Error bounds on the quadrupole moment Θ_xx of cis-HPOH⁺

HPOH⁺ is a chain H–P–O–H′ with dihedral angle τ (0° is cis), with z pointing from P to O and H in the yz plane on the +y side. It has P–H = 1.45 Å, P–O = 1.57 Å, O–H′ = 0.98 Å, ∠HPO = 100°, ∠H′OP = 126° and τ = 0°. Ĥ is the Coulomb Hamiltonian of 8 electrons (16 more are frozen) in 8 orbitals: 8a′² 9a′² 2a″² 10a′² of Hartree–Fock (RHF) in cc-pVDZ, and the 4 virtual combinations closest to the STO-3G space. Its rounded integrals define a finite-basis problem, not the continuum one. Energies are in mEh, with totals counted from E(RHF) = −416.451 Eh. The Fock levels are 8a′ −982 (43% on O), 9a′ −846 (70% on O), 2a″ −836 (86% on O), 10a′ −705 (67% on P), 3a″ −193 (86% on P), 11a′ 65 (57% on P), 12a′ 167 (52% on P) and 13a′ 312 (52% on H′). Percentages are uncertified weights of orbitals on atoms and, below, of vectors in excitations i → a of the RHF determinant (only the largest are listed).

ψ is the lowest of 924 ¹A′ states (in Cs), and A is the quadrupole moment Θ_xx, ½Σq(3x² − r²) over all charges q, about the centre of nuclear charge (in ea₀²). Operators are projected on these states. Enclose ⟨A⟩ in ψ from the means E, a and standard deviations σ, Δ of Ĥ, A in trial states φ: configuration interaction truncated by excitation rank. A sharp floor under the second level may be used. Bounds are rounded outwards. Widths are taken from the printed bounds; other table entries, intermediate steps and diagnostics use unrounded values.

As an exception, ratios quoted in the text come from the printed numbers. Bounds on sin θ and the margin after ± are rounded up, and the worst-case cos θ down.

The one-electron matrix of A has the rounded eigenvalues −1.2, 0.66, 1, 1.31, 2.2, 2.31, 4.6, 5.56, and the nuclei and frozen electrons add −16.41. Filling the unrounded ones from either end with 4 pairs gives A₋ = −12.9 ≤ A ≤ A₊ = 13. Shell by shell, RHF gives −16.409 (nuclei and frozen electrons) + 2×2.345 (8a′) + 2×2.336 (9a′) + 2×0.405 (2a″) + 2×2.563 (10a′) ≈ −1.11. The determinant's Δ² = 2×1.05² (8a′ → 12a′) + 2×0.972² (2a″ → 3a″) + 2×0.930² (8a′ → 13a′) + 2×0.785² (8a′ → 11a′) + 2×0.773² (10a′ → 13a′) + 2×0.757² (10a′ → 11a′) + … ≈ 3.27², and its σ² = 255² is 11% 9a′ 2a″ → 3a″ 12a′, 10% 2a″² → 3a″² and 7.2% 8a′ 2a″ → 3a″ 13a′. The second ¹A′ level (80% 2a″ → 3a″), rounded down, is β = 268. A verified Cholesky factorization of Ĥ − β plus a rank-one term proves that only ψ lies below it (this step needs the whole matrix, and is not timed below).

Write ψ = φ cos θ + χ sin θ, with χ ⊥ φ. Any admixture of levels above β adds to the spread of φ's energy, so (Temple, Eckart) tan θ ≤ σ/(β − E), which for CISD is 80.70/(268 + 50.1): at worst, sin θ = 0.2460 and cos θ = 0.9692. If B ⪰ 0 has mean b in φ, Cauchy–Schwarz gives ⟨B⟩ ≥ ⟨ψ|B|φ⟩²/b ≥ (b cos θ − Δ sin θ)²/b for a positive bracket (Weinhold). Here a = −1.41 and Δ = 3.124. For B = A + 12.9 the bracket is 11.49×0.9692 − 3.124×0.2460 = 10.37, so ⟨A⟩ ≥ −12.9 + 10.37²/11.49 ≈ −3.6. For B = 13 − A the bracket is 14.41×0.9692 − 3.124×0.2460 = 13.20, so ⟨A⟩ ≤ 13 − 13.20²/14.41 ≈ 1.0. Without Δ, the bound a ± (A₊ − A₋) sin θ = −1.41 ± 6.37 is 2.8 times as wide.

The same steps for each trial state, with the milliseconds taken to find it, give:
φ | dimension | ms | E | σ | a | Δ | sin θ ≤ | lower | upper
RHF | 1 | <0.1 | 0.0 | 255 | −1.11 | 3.27 | 0.690 | −9.6 | 8.6
CISD | 87 | 0.6 | −50.1 | 80.7 | −1.41 | 3.12 | 0.246 | −3.6 | 1.0
CISDT | 299 | 4 | −51.7 | 55.2 | −1.41 | 3.11 | 0.171 | −2.8 | 0.1
CISDTQ | 625 | 20 | −52.9 | 13.6 | −1.42 | 3.10 | 0.0423 | −1.71 | −1.13
CISDTQ5 | 837 | 57 | −53.0 | 5.12 | −1.42 | 3.10 | 0.0160 | −1.53 | −1.32
CISDTQ56 | 913 | 75 | −53.0 | 0.945 | −1.423 | 3.10 | 0.00295 | −1.442 | −1.405

The RHF value, −1.1092, is first excluded by CISDTQ, and CISDTQ56 proves that correlation in this space lowers ⟨A⟩ by 0.295 to 0.333 ea₀². ⟨A⟩ is negative, as CISDTQ is the first to prove. The width at CISDTQ56 is 12% of 0.314, the distance from RHF's −1.109 to the uncertified true −1.423.

Diagonalization (uncertified) gives E₀ = −53.00 and ⟨A⟩ = −1.4235, and locates the slack. For some of the trial states, the table compares the bound on sin θ that an exact E₀ would allow with the true value, and then shows what the error χ is made of and how much it changes ⟨A⟩:
φ | E − E₀ | Eckart's √((E − E₀)/(β − E₀)) | true sin θ | χ | unsigned cosine of χ and (A − a)φ | linear term, sin 2θ ⟨χ, Aφ⟩ | ⟨A⟩ − a
CISD | 2.9 | 0.096 | 0.042 | 54% triples | 0.048 | −0.012 | −0.014
CISDT | 1.3 | 0.063 | 0.025 | 88% quadruples | 0.073 | −0.011 | −0.012
CISDTQ | 0.053 | 0.013 | 0.0041 | 83% 5-fold excitations | 0.011 | −0.00028 | −0.00029
CISDTQ5 | 0.0071 | 0.0048 | 0.0014 | 95% 6-fold excitations | 0.0047 | −4.2×10⁻⁵ | −4.1×10⁻⁵
CISDTQ56 | 0.00019 | 0.00077 | 0.00020 | 95% 7-fold excitations | 0.0018 | −2.3×10⁻⁶ | −2.2×10⁻⁶

At CISDT, the bound on sin θ is 6.8 times the truth: it allows for an error only 321 above E₀, while the root-mean-square excitation is 2240. For CISDT, (A − a)φ is 93% singles and χ mainly quadruples, and taking the two as parallel overstates the linear term 14-fold.

With CISDTQ56's sin θ ≤ 0.00295, other observables are bounded too:
observable | range | RHF | a | Δ | lower | upper
occupation of 3a″, the number of electrons in that orbital | [0, 2] | 0 | 0.0529 | 0.289 | 0.0512 | 0.0547
kinetic energy, ½Σp² over the 8 active electrons (in Eh) | [12.8, 25.5] | 15.31 | 15.348 | 1.60 | 15.338 | 15.358

Varying P–O, with new orbitals, CISDTQ56 gives:
P–O | β − E | σ | sin θ ≤ | range | a | Δ | lower | upper
1.40 Å | 423 | 0.439 | 0.00104 | [−12.3, 13.3] | −0.985 | 3.08 | −0.992 | −0.979
1.57 Å | 321 | 0.945 | 0.00295 | [−12.9, 13] | −1.423 | 3.10 | −1.442 | −1.405
1.80 Å | 211 | 2.12 | 0.0101 | [−13.8, 12.5] | −1.98 | 3.21 | −2.05 | −1.91
2.10 Å | 109 | 3.48 | 0.0319 | [−15.8, 13] | −2.65 | 3.47 | −2.89 | −2.41
2.50 Å | 37 | 4.40 | 0.118 | [−19, 14.2] | −3.4 | 3.82 | −4.5 | −2.2

So ⟨A⟩ falls at each step up to 2.10 Å.